Density-matrix bounds for H₃GeSiH₃ as the Ge–Si bond stretches, (8e, 8o)

The model geometry is C3v, with these bond lengths in Å: Ge–Si 2.38; Si–H1, Si–H2, Si–H3 1.49; Ge–H4, Ge–H5, Ge–H6 1.54. Angles: H1–Si–Ge 110°, H4–Ge–Si 111°. Dihedrals: H1–Si–Ge–H4 −60°, H2–Si–Ge–H4 180°. From there Ge–Si is set to r = 2, 2.38, 2.9, 3.5, 4, 4.8 and 5.9 Å, the pieces moving rigidly. At each point H is the Coulomb Hamiltonian of 8 electrons in the 8 natural orbitals of a ¹A′ CASSCF/def2-SVP solution, with 22 inner orbitals (16 a′, 6 a″) kept full. This finite model is defined by its integrals in double precision, and its lower bounds say nothing about the continuum.

Orbitals at 2.38 Å (Cs labels; main atomic weights):
1 (a′): σ(Ge–Si, Si–H); Si 3s 52%, H1/H2/H3 1s 28%
2 (a′): σ(Ge–Si); Si 3p 42%, Ge 4p 24%, H1/H2/H3 1s 22%
3 (a′): σ(Si–H1); Si 3p 41%, H1 1s 39%
4 (a″): σ(Si–H2, Si–H3); H2/H3 1s 58%, Si 3p 41%
5 (a′): σ*(Ge–Si, Si–H); Si 3s 45%, H1/H2/H3 1s 43%
6 (a′): σ*(Si–H1); Si 3p 52%, H1 1s 27%
7 (a″): σ*(Si–H2, Si–H3); Si 3p 52%, H2/H3 1s 41%
8 (a′): σ*(Ge–Si); Si 3p 42%, Ge 4p 22%, non-valence 16%

E(r) is H's lowest singlet eigenvalue, in millihartree (mEh) from −2367.423 hartree. The correlation energy will mean its depth below the restricted Hartree–Fock solution of H that is reached from Φ, the closed-shell determinant of these orbitals with most weight in that state. How do the lower bounds hold up along this path, and do MP2 or coupled cluster fall below them?

Energy bounds are rounded outwards (lower ones down, upper ones up), and MP2, CCSD and CCSD(T) energies towards E. The bounds' gaps, and the percentages that follow, come from the printed numbers.

⟨H⟩ is linear in the one- and two-electron density matrices (the moments), so its minimum under conditions that every state obeys is a lower bound, here certified in interval arithmetic. The minimizing moments are called the optimum. With annihilators a, occupations n = a†a and their total N, ⟨B†B⟩ ≥ 0 for any linear combination B of monomials aa (D), a†a† (Q) or a†a (G). For aaa (T1) or a†aa (T2), the three-electron terms cancel in ⟨B†B + BB†⟩ ≥ 0. The moments are spin-invariant, and obey the sum rules ⟨X(N − 8)⟩ = ⟨XS_z⟩ = 0 for X = 1 or a†a.

Full CI gives the trial state Ψ (¹A′), which is numerically exact, so the gaps below are the lower bounds' own slack.
r | natural occupations | weight of Φ | correlation energy | E ≤
2 Å | 1.99 1.98 1.98 1.98 0.02 0.02 0.02 0.01 | 0.97 | 49.0 | 6.646
2.38 Å | 1.99 1.98 1.98 1.98 0.03 0.02 0.02 0.01 | 0.96 | 52.4 | −52.797
2.9 Å | 1.98 1.98 1.98 1.95 0.06 0.02 0.02 0.02 | 0.94 | 60.6 | −32.518
3.5 Å | 1.98 1.98 1.98 1.83 0.17 0.02 0.02 0.02 | 0.89 | 76.3 | 7.864
4 Å | 1.99 1.98 1.98 1.64 0.36 0.03 0.02 0.02 | 0.79 | 96.9 | 29.821
4.8 Å | 1.99 1.98 1.98 1.30 0.70 0.03 0.02 0.02 | 0.63 | 137 | 43.273
5.9 Å | 1.99 1.98 1.98 1.08 0.92 0.03 0.02 0.02 | 0.52 | 177 | 46.075

Lower bounds, with each gap as a share of the correlation energy:
r | DQ | DQG | DQG+T1 | DQG+T1+T2
2 Å | −73.9 (164%) | 0.88 (12%) | 5.681 (2.0%) | 6.620 (0.053%)
2.38 Å | −129.9 (147%) | −61.13 (16%) | −54.118 (2.5%) | −52.843 (0.088%)
2.9 Å | −110.2 (128%) | −42.30 (16%) | −34.287 (2.9%) | −32.594 (0.13%)
3.5 Å | −69.8 (102%) | −2.68 (14%) | 5.65 (2.9%) | 7.751 (0.15%)
4 Å | −50.2 (83%) | 18.96 (11%) | 27.39 (2.5%) | 29.688 (0.14%)
4.8 Å | −39.8 (61%) | 32.51 (7.9%) | 40.86 (1.8%) | 43.124 (0.11%)
5.9 Å | −39.9 (49%) | 35.56 (5.9%) | 43.79 (1.3%) | 45.918 (0.089%)
mean seconds | 0.3 | 0.5 | 1.2 | 8.1

Next is the DQG optimum, uncertified. An eigenvalue is the least value of a condition's mean square over B with coefficients of norm 1 (– if above −10⁻⁵).
r | DQG gap | largest difference from Ψ's occupations | T1 eigenvalue | T2 eigenvalue | gap closed by T1
2 Å | 5.766 | 0.0034 | −0.0047 | −0.0076 | 83%
2.38 Å | 8.333 | 0.0066 | −0.0065 | −0.011 | 84%
2.9 Å | 9.782 | 0.0078 | −0.0081 | −0.013 | 82%
3.5 Å | 10.544 | 0.0088 | −0.0088 | −0.015 | 79%
4 Å | 10.861 | 0.0094 | −0.0096 | −0.016 | 78%
4.8 Å | 10.763 | 0.010 | −0.010 | −0.017 | 78%
5.9 Å | 10.515 | 0.0094 | −0.010 | −0.017 | 78%

At 2.38 Å, Ψ has the leading weights |22220000⟩ 0.962, |22020200⟩ 0.0030, |22200020⟩ 0.0030 (digits are occupations of that point's natural orbitals, in order). The DQG optimum violates T1, for example on orbitals 1 [σ(Ge–Si, Si–H)], 2 [σ(Ge–Si)] and 8 [σ*(Ge–Si)]. Take B₁ = a₈↑a₁↓a₁↑ and B₂ = a₈↑a₂↓a₂↑ (braces are anticommutators).
rounded mean of | Ψ | DQG
{B₁†, B₁} = n₁↑n₁↓n₈↑ + (1−n₁↑)(1−n₁↓)(1−n₈↑) = 1 − n₁↑ − n₁↓ − n₈↑ + n₁↑n₁↓ + n₁↑n₈↑ + n₁↓n₈↑ | 0.0053 | 0.0046
{B₂†, B₂} = n₂↑n₂↓n₈↑ + (1−n₂↑)(1−n₂↓)(1−n₈↑) | 0.0025 | 0.0006
{B₁†, B₂} = [n₈↑ + (1−n₈↑)]a†₁↑a†₁↓a₂↓a₂↑ = a†₁↑a†₁↓a₂↓a₂↑ | 0.0028 | 0.0041
In the last column the cross term's size exceeds the Cauchy–Schwarz limit √(0.0046×0.0006) = 0.0017. For B = B₁ − B₂, ⟨B†B + BB†⟩ = 0.0046 + 0.0006 − 2×0.0041 = −0.0030, against 0.0022 in Ψ. Alone, this 2×2 block gives E ≥ −61.01, closing 1.4% of the gap.

That optimum also violates T2, for example on orbitals 1 [σ(Ge–Si, Si–H)], 2 [σ(Ge–Si)], 5 [σ*(Ge–Si, Si–H)] and 8 [σ*(Ge–Si)]. Take B₁ = a†₅↓a₈↑a₁↑ and B₂ = a†₈↓a₈↑a₂↑.
rounded mean of | Ψ | DQG
{B₁†, B₁} = n₁↑(1−n₅↓)n₈↑ + (1−n₁↑)n₅↓(1−n₈↑) = n₅↓ − n₁↑n₅↓ + n₁↑n₈↑ − n₅↓n₈↑ | 0.0057 | 0.0022
{B₂†, B₂} = n₂↑n₈↑(1−n₈↓) + (1−n₂↑)(1−n₈↑)n₈↓ | 0.0020 | 0.0000
{B₁†, B₂} = −[n₈↑ + (1−n₈↑)]a†₁↑a†₈↓a₅↓a₂↑ = −a†₁↑a†₈↓a₅↓a₂↑ | 0.0022 | 0.0025
In the last column B₂ has a mean square of about zero, which by Cauchy–Schwarz leaves no room for such a cross term. For B = B₁ − B₂, ⟨B†B + BB†⟩ = 0.0022 + 0.0000 − 2×0.0025 = −0.0028, against 0.0033 in Ψ. Alone, this 2×2 block gives E ≥ −61.01, closing 1.4% of the gap.

At 4 Å, where the DQG gap is largest in mEh, Ψ has the leading weights |22220000⟩ 0.794, |22202000⟩ 0.173, |11220110⟩ 0.0028. The DQG optimum violates T2, for example on orbitals 1 [σ(Si–H)], 5 [σ*(Ge–Si)] and 6 [σ*(Si–H)]. Take B₁ = a†₅↓a₆↑a₁↓ and B₂ = a†₅↓a₅↑a₁↓.
rounded mean of | Ψ | DQG
{B₁†, B₁} = n₁↓(1−n₅↓)n₆↑ + (1−n₁↓)n₅↓(1−n₆↑) = n₅↓ − n₁↓n₅↓ + n₁↓n₆↑ − n₅↓n₆↑ | 0.0087 | 0.0040
{B₂†, B₂} = n₁↓n₅↑(1−n₅↓) + (1−n₁↓)(1−n₅↑)n₅↓ | 0.0024 | 0.0037
{B₁†, B₂} = [n₁↓(1−n₅↓) − (1−n₁↓)n₅↓]a†₆↑a₅↑ = (n₁↓ − n₅↓)a†₆↑a₅↑ | 0.0026 | 0.0073
In the last column the cross term's size exceeds the Cauchy–Schwarz limit √(0.0040×0.0037) = 0.0038. For B = B₁ − B₂, ⟨B†B + BB†⟩ = 0.0040 + 0.0037 − 2×0.0073 = −0.0069, against 0.0059 in Ψ. Alone, this 2×2 block gives E ≥ 19.07, closing 1.0% of the gap.

That optimum also violates T1, for example on orbitals 1 [σ(Si–H)], 4 [σ(Ge–Si)], 5 [σ*(Ge–Si)] and 6 [σ*(Si–H)]. Take B₁ = a₆↓a₄↑a₁↑ and B₂ = a₅↓a₄↑a₁↑.
rounded mean of | Ψ | DQG
{B₁†, B₁} = n₁↑n₄↑n₆↓ + (1−n₁↑)(1−n₄↑)(1−n₆↓) = 1 − n₁↑ − n₄↑ − n₆↓ + n₁↑n₄↑ + n₁↑n₆↓ + n₄↑n₆↓ | 0.0081 | 0.0043
{B₂†, B₂} = n₁↑n₄↑n₅↓ + (1−n₁↑)(1−n₄↑)(1−n₅↓) | 0.0017 | 0.0023
{B₁†, B₂} = [n₁↑n₄↑ − (1−n₁↑)(1−n₄↑)]a†₆↓a₅↓ = −(1 − n₁↑ − n₄↑)a†₆↓a₅↓ | 0.0030 | 0.0056
In the last column the cross term's size exceeds the Cauchy–Schwarz limit √(0.0043×0.0023) = 0.0031. For B = B₁ − B₂, ⟨B†B + BB†⟩ = 0.0043 + 0.0023 − 2×0.0056 = −0.0046, against 0.0038 in Ψ. Alone, this 2×2 block gives E ≥ 19.04, closing 0.7% of the gap.

At 5.9 Å, Ψ has the leading weights |22220000⟩ 0.521, |22202000⟩ 0.447, |11220110⟩ 0.0018. The DQG optimum violates T1, for example on orbitals 2 [σ(Si–H1)], 3 [σ(Si–H2, Si–H3)] and 6 [σ*(Si–H)]. For B = a₆↓a₃↑a₂↑, {B†, B} = n₂↑n₃↑n₆↓ + (1−n₂↑)(1−n₃↑)(1−n₆↓) = 1 − n₂↑ − n₃↑ − n₆↓ + n₂↑n₃↑ + n₂↑n₆↓ + n₃↑n₆↓ has the mean 0.0037 in Ψ, but −0.0013 in that optimum. Alone, this inequality, the better of two tried, gives E ≥ 35.59, closing 0.3% of the gap.

MP2, CCSD (iterated from the CISD amplitudes) and CCSD(T) are floating-point values for the same H, on the restricted Hartree–Fock solution that Φ relaxes to. A value below a lower bound is marked with the first rung that shows it. Unmarked values lie above E.
r | HOMO–LUMO gap (hartree) | MP2 | CCSD | CCSD(T)
2 Å | 0.92 | 22.5 | 6.745 | 6.681
2.38 Å | 0.80 | −35.1 | −52.636 | −52.741
2.9 Å | 0.54 | −10.5 | −32.21 | −32.405
3.5 Å | 0.36 | 39.2 | 8.54 | 8.10
4 Å | 0.27 | 73.4 | 31.04 | 30.16
4.8 Å | 0.18 | 106.0 | 45.4 | 43.402
5.9 Å | 0.12 | 108.2 | 48.8 | 45.46 < DQG+T1+T2
CCSD(T) is below this H's exact energy at 5.9 Å, by at least 45.918 − 45.46 = 0.458 mEh (0.26% of the correlation energy).

One point's lower bound and another's upper bound enclose E(5.9 Å) − E(2.38 Å), which the trial energies put at 98.872.
conditions | at least | at most | width over that
DQG | 35.56 − (−52.797) = 88.357 | 46.075 − (−61.13) = 107.205 | 19%
DQG+T1 | 43.79 − (−52.797) = 96.587 | 46.075 − (−54.118) = 100.193 | 3.6%
DQG+T1+T2 | 45.918 − (−52.797) = 98.715 | 46.075 − (−52.843) = 98.918 | 0.21%
DQG proves that 2.38 Å is the lowest of these points in this orbital space, whereas DQ cannot rule out 2 Å, 2.9 Å or 3.5 Å.